O(4) quantum rotors on the four-dimensional hypercubic lattice

Each site of the infinite four-dimensional hypercubic lattice has a unit vector n with 4 components, whose squared angular momentum L² has levels l(l + 2). A site has 8 neighbours.
H = ½ Σ L_i² − 2 Σ_⟨ij⟩ n_i·n_j.
Bound the ground-state energy per site, e.

Bounds are rounded outwards (lower ones down, upper ones up). Gaps come from the printed bounds.

Write the coupling as −8n·γn, where the matrix γ has 1/8 on bonds. Then −1 ≤ γ ≤ 1, and dropping L² gives e ≥ −8. Next give each bond the share |γ_ij| of its ends' kinetic energy. Its ground state is rotation invariant, and there it is |γ_ij| times the pendulum L² − 16 cos θ, with cos θ = n_i·n_j, which is tridiagonal on the zonal harmonics C_l, since cos θ C_l = ((l + 2)C_(l+1) + l C_(l−1))/(2l + 2). Its off-diagonal entries are negative, so putting any positive numbers in place of the C_l bounds it by the least ratio of a row's value to its C_l. Successive ratios C_l/C_(l−1) = 0.552, 0.384, 0.276, 0.207, 0.194, 1, 1, … give at least −8.856. The shares add up to ½ per site, so e ≥ −4.428.

Completing a square gives L_i² ≥ div F_i − F_i² for any tangent field F_i. For a matrix B = b(γ), let F_i be the part of (Bn)_i tangent to the sphere, and s = n_i·(Bn)_i. Then L_i² ≥ 3(B_ii − s) + s² − (Bn)_i², and s² − 3s ≥ −9/4. What is left of H is a quadratic form in unit vectors, which its extreme eigenvalue bounds, so
e ≥ (3/2) tr b − 9/8 − ½ max(b² + 16γ),
with the trace taken per site and the maximum over −1 ≤ γ ≤ 1. Closed walks give tr γ² = 8/8² = 1/8, tr γ⁴ = 168/8⁴ and tr γ⁶ = 5120/8⁶, while tr γ = tr γ³ = tr γ⁵ = 0.
b = 3.29 − 2.43γ has tr b = 3.29 and b² + 16γ = 10.8241 + 0.0106γ + 5.9049γ² ≤ 16.74, so e ≥ −4.560.
b = 3.99 − 2.26γ − 1.49γ² has tr b = 3.80375 and b² + 16γ = 15.9201 − 2.0348γ − 6.7826γ² + 6.7348γ³ + 2.2201γ⁴ ≤ 16.058, so e ≥ −3.449.
b = 4 − 2γ − 1.11γ² − 0.76γ³ has tr b = 3.86125 and b² + 16γ = 16 − 4.88γ² − 1.64γ³ + 4.2721γ⁴ + 1.6872γ⁵ + 0.5776γ⁶ ≤ 16.017, so e ≥ −3.342.
The spherical model's b = √(16 − 16γ) has tr b ≥ 3.9277 by Gauss quadrature, so e ≥ −3.234, which is the spin-wave energy less 9/8.

From above, independent rotors with |ψ|² = exp(κ cos θ) have ⟨cos θ⟩ = m(κ) = I₂(κ)/I₁(κ) and energy (3/8)κm − 8m². At κ = 6.8, m = 0.7890 and e ≤ −2.968. If |ψ|² is the distribution of the directions of correlated Gaussian vectors, the bound is only −2.281.

The table collects the lower bounds, by the degree of b. Gaps to −2.968 are relative to the best trial state's |e|, 2.968.
method | e ≥ | gap | seconds
single bonds | −4.428 | 49% | –
degree 1 | −4.560 | 54% | 0.003
degree 2 | −3.449 | 16% | 0.004
degree 3 | −3.342 | 13% | 0.006
degree 5 | −3.253 | 9.6% | 0.02
degree 8 | −3.237 | 9.1% | 0.04
square root | −3.234 | 9.0% | 0.06
So −3.234 ≤ e ≤ −2.968. Second-order perturbation theory gives −(4 × 4)/12 ≈ −1.333, above a trial state. Spin waves give −8 + 3/2 × 3.928 ≈ −2.11, above a trial state.
The structure factor S(k) averages to n² = 1 over the zone. For k ≠ 0, reflection positivity caps each component's susceptibility at 1/ε, with ε = 16(1 − γ(k)), and its double commutator with H is 3/4. So S(k) ≤ ½√(12/ε), whose average is at most ½√12 × 0.268. The rest, at least 0.53, must sit at k = 0, which proves long-range order.

With N components, the coupling scaled as N(N − 1), and the better lower bound's gap relative to the size of the upper bound:
N | factor | e ≥ (bonds) | e ≥ (square root) | e ≤ | state | gap
2 | 1/6 | −0.791 | −0.657 | −0.576 | product | 14%
3 | 1/2 | −2.262 | −1.723 | −1.560 | product | 10%
5 | 5/3 | −7.28 | −5.20 | −4.80 | product | 8.3%
9 | 6 | −25.65 | −17.52 | −16.41 | product | 6.8%
16 | 20 | −84.48 | −56.39 | −53.25 | product | 5.9%
32 | 248/3 | −346.64 | −227.94 | −218.48 | Gaussian | 4.3%